An electron in a nanocrystal of tetrahedral symmetry with 16 facets

In nm, the crystal is cut out by x + y − z ≤ 6 and 2x + y + z ≤ 8, with their images under permutations of x, y and z and changes of two signs. Bound the lowest eigenvalue λ of the continuum −∇² with hard walls, and the confinement energy 38.1λ/m meV for an effective mass of m = 0.25 electron masses.

Bounds are rounded outwards (lower ones down, upper ones up). Gaps, percentages and energies in meV come from the printed bounds.

facet | copies | corners | area | distance from (0, 0, 0) | copies×area/distance
x + y − z = 6 | 4 | (14/5, 2/5, −14/5), (1, 1, −4), (2/5, 14/5, −14/5), (1, 4, −1), (14/5, 14/5, −2/5), (4, 1, −1) | 36√3/5 | 2√3 | 72/5
2x + y + z = 8 | 12 | (4, 1, −1), (14/5, 14/5, −2/5), (2, 2, 2), (14/5, −2/5, 14/5), (4, −1, 1) | 22√6/5 | 4√6/3 | 198/5

The volume is 288/5 + 704/5 = 992/5, and a ball of that volume has a lower level (Faber–Krahn), so λ ≥ 0.7539. A trial state that is constant on scaled copies of the surface gives λ ≤ π²Σ(area/distance)/(3×volume) ≈ π²×54.000/(3×198.40), at most 0.8955.

The section at height z or −z has the area S = 128/3 − 4z²/3 for 0 ≤ z ≤ 2/5, 124/3 + 20z/3 − 29z²/3 for 2/5 ≤ z ≤ 1, 52 − 44z/3 + z² for 1 ≤ z ≤ 2, 92/3 + 20z/3 − 13z²/3 for 2 ≤ z ≤ 14/5 and 96 − 40z + 4z² for 14/5 ≤ z ≤ 4. By Faber–Krahn in the plane it costs at least V = (2.4048255…)²π/S, so the lowest level of −f″ + Vf is a lower bound. With each slab's least V, integrate −f″ + Vf = 0.686f downwards from f(4) = 0:

down to z | largest S | V ≥ | −f′/f
3.75 | 2.250 | 8.07 | 4.60
3.5 | 5.000 | 3.63 | 2.54
3.25 | 8.250 | 2.20 | 1.80
3 | 12.00 | 1.51 | 1.39
2.75 | 16.23 | 1.11 | 1.11
2.5 | 20.25 | 0.897 | 0.911
2.25 | 23.73 | 0.765 | 0.759
2 | 26.67 | 0.681 | 0.637
1.75 | 29.396 | 0.618 | 0.534
1.5 | 32.25 | 0.563 | 0.444
1.25 | 35.23 | 0.515 | 0.361
1 | 38.33 | 0.473 | 0.282
0.75 | 40.90 | 0.444 | 0.206
0.5 | 42.25 | 0.430 | 0.135
0.25 | 42.58 | 0.426 | 0.067
0 | 42.67 | 0.425 | 0.0018

With no node and f still growing at the middle, λ ≥ 0.686. Among states even under x ↔ y and x ↔ −y, Liu's Crouzeix–Raviart bound (12102 faces) puts the first two levels above 0.730 and 1.38. Given the second, Lehmann–Goerisch turns each Ritz upper bound into a lower one, here with polynomials on 72 tetrahedra:

degree | functions | lower | upper | gap/upper | time
2 | 91 | 0.767 | 0.803 | 4.5% | 20 ms
3 | 312 | 0.7862 | 0.7877 | 0.19% | 40 ms
4 | 746 | 0.78693 | 0.78721 | 0.036% | 0.1 s
6 | 2541 | 0.787082 | 0.787118 | 0.0046% | 0.4 s

With 0.787082 ≤ λ ≤ 0.787118, the energy is 119.951 to 119.957 meV, of which Faber–Krahn proves 96% and the slices 87%. The lowest level that is odd under x ↔ y lies in [1.5974, 1.5987], by the same method, so it is 123.48 to 123.70 meV higher.